Onsager's lower bound for Gd⁸⁺

The gadolinium ion Gd⁸⁺ has 56 electrons and a fixed nucleus, with H = Σᵢ(−½∇ᵢ² − 64/rᵢ) + W (continuum, nonrelativistic, atomic units), where W sums 1/rᵢⱼ over 1540 pairs. Bound its lowest energy E by replacing W with a one-electron potential.

Bounds are rounded outwards (lower ones down, upper ones up). Gaps and percentages come from the printed numbers.

The Hartree–Fock determinant [Kr] 4d¹⁰ 4f⁶ 5s² 5p² ⁹G gives E ≤ −10803. Its repulsion, 3788, is a spherical Hartree energy of 4021 less X = 233 for exchange and self-interaction. Dropping W leaves hydrogenic shells with 2, 8, 18 and 28 electrons, so E ≥ −64²(2/2 + 8/8 + 18/18 + 28/32) = −15872.

Smear each electron into a unit cloud ∝ exp(−|x − xᵢ|²/s²). By Newton's theorem two clouds repel by at most 1/rᵢⱼ, and the 56 clouds minus any screening charge σ have positive Coulomb energy, a square that we drop. If σ is a sum of Gaussians with charges q and radii a,

W ≥ Σᵢu(rᵢ) − D,  u(r) = Σq erf(r/√(a² + s²))/r − 1/(√(2π)s),  D = ΣΣqq′/√(π(a² + a′²)).

The electrons are now independent, so E is at least the sum of the 56 lowest levels of −½∇² − 64/r + u, less D. One Gaussian, with q = 43.6, a = 0.22 and s = 0.068, makes u = 43.6 erf(r/√0.053024)/r − 1/(0.068√(2π)) and D = 43.6²/(0.22√(2π)) ≤ 3447.16. Sturm counts bound the levels from below, per electron: 1s² −1841.20, 2s² −317.09, 2p⁶ −313.57, 3s² −73.82, 3p⁶ −68.86, 3d¹⁰ −57.57, 4s² −31.22, 4p⁶ −29.12, 4d¹⁰ −24.89, 5s² −19.67, 4f⁸ −19.20, so E ≥ −8013.50 − 3447.16 ≥ −11461.

Mean radii run from 0.024 to 1.4, so let each electron take, at each r, the allowed s that makes u largest. Each row refits the parameters (the first four rows start from the later ones), and its gap is measured from −10803.

Gaussians in σ | total charge | allowed widths | E ≥ | gap | gap/X | seconds
1 | 43.6 | 0.068 | −11461 | 658 | 2.82 | 0.5
5 | 55.8 | 0.057 | −11253 | 450 | 1.93 | 0.8
5 | 56 | 0.036, 0.12 | −11105 | 302 | 1.30 | 0.9
5 | 55.88 | 0.028, 0.064, 0.17 | −11062 | 259 | 1.11 | 0.8
1 | 43.5 | all | −11324 | 521 | 2.24 | 0.4
2 | 52.4 | all | −11059 | 256 | 1.10 | 0.4
3 | 55 | all | −11029 | 226 | 0.970 | 1
4 | 55.4 | all | −11027 | 224 | 0.961 | 2
5 | 55.9 | all | −11026 | 223 | 0.957 | 2

Of the first row's gap, more Gaussians alone remove 32%, free widths alone 21%, and both 66%.

With the single width 0.057, (q, a) = (1.6, 0.06), (4.1, 0.075), (17.1, 0.16), (21.3, 0.46), (11.7, 1) gives D ≤ 3680.69 and, per electron, the lower bounds 1s² −1808.45, 2s² −301.61, 2p⁶ −293.93, 3s² −74.16, 3p⁶ −68.78, 3d¹⁰ −56.54, 4s² −23.67, 4p⁶ −21.43, 4d¹⁰ −16.98, 5s² −12.22, 5p⁶ −11.49, 4f² −11.47, so E ≥ −7572.14 − 3680.69 ≥ −11253.

The last row's (q, a) = (1.7, 0.023), (5.6, 0.065), (15.9, 0.17), (25, 0.48), (7.7, 0.92) gives D ≤ 3999.21 (the unrounded sum of self-energies near 50.1, 192, 593, 519, 25.7 and cross terms near 156, 178, 99.8, 16.0, 552, 326, 52.8, 881, 148, 209). At a few radii, with one term for each Gaussian and the smeared electron's self-energy last, adding the terms as rounded:

r | best s | u(r) | screened charge 64 − ru
0.01 | 0.016 | 66 + 94 + 105 + 59 + 9 − 25 = 308 | 60.9
0.03 | 0.021 | 47 + 87 + 104 + 59 + 9 − 19 = 287 | 55.4
0.1 | 0.042 | 16.9 + 52.2 + 92.3 + 57.7 + 9.4 − 9.5 = 219.0 | 42.1
0.3 | 0.099 | 5.7 + 18.7 + 51.4 + 51.1 + 9.1 − 4.0 = 132.0 | 24.4
1 | 0.33 | 1.70 + 5.60 + 15.90 + 24.62 + 6.56 − 1.21 = 53.17 | 10.8
3 | 1.3 | 0.57 + 1.86 + 5.29 + 8.31 + 2.55 − 0.31 = 18.27 | 9.2

Its lowest levels, beside those of the bare nucleus:

subshell | electrons | −64²/2n² | level ≥ | running sum
1s | 2 | −2048 | −1754.67 | −3509.34
2s | 2 | −512 | −286.57 | −4082.48
2p | 6 | −512 | −274.22 | −5727.80
3s | 2 | −228 | −67.53 | −5862.86
3p | 6 | −228 | −61.79 | −6233.60
3d | 10 | −228 | −50.81 | −6741.70
4s | 2 | −128 | −17.20 | −6776.10
4p | 6 | −128 | −14.89 | −6865.44
4d | 10 | −128 | −10.66 | −6972.04
5s | 2 | −81.9 | −5.88 | −6983.80
4f | 8 | −128 | −5.33 | −7026.44

So E ≥ −7026.44 − 3999.21 ≥ −11026, and the gap of 223 is 2.1% of the upper bound's size and 5.9% of the repulsion. Compared with the determinant, the lowest filling has 2 more in 4f, with 2 fewer in 5p. Deleting each Gaussian in turn, without refitting, costs 55, 280, 913, 676 and 32.

Evaluating each step in the determinant splits the gap (uncertified):

source | first row | last row
smearing | 264 | 96
square: clouds about their spherical mean | 183 | 123
square: that mean minus σ | 178 | 2
the rest: orbital relaxation, mesh and rounding | 33 | 2

The hole energy, u minus the potential of σ, stands in for exchange. Per electron:

orbital | ⟨r⟩ | s there | exchange | hole energy | ratio
1s | 0.024 | 0.019 | −22.3 | −33.9 | 1.5
2s | 0.10 | 0.042 | −9.00 | −15.7 | 1.7
2p | 0.086 | 0.038 | −8.91 | −17.4 | 2.0
3s | 0.26 | 0.087 | −4.35 | −7.90 | 1.8
3p | 0.25 | 0.084 | −4.20 | −8.27 | 2.0
3d | 0.22 | 0.075 | −4.00 | −8.67 | 2.2
4s | 0.58 | 0.18 | −2.13 | −3.91 | 1.8
4p | 0.60 | 0.18 | −1.96 | −3.87 | 2.0
4d | 0.63 | 0.19 | −1.64 | −3.66 | 2.2
4f | 0.72 | 0.22 | −1.34 | −3.08 | 2.3
5s | 1.3 | 0.47 | −0.601 | −1.52 | 2.5
5p | 1.4 | 0.51 | −0.613 | −1.42 | 2.3

Summed over the determinant's electrons, hole energies overshoot exchange by 23, 64, 78, 46 and 3.5 in shells n = 1, 2, 3, 4 and 5. The gap is 45 times the 5p orbital's binding energy, 4.97, far too coarse for ionization energies.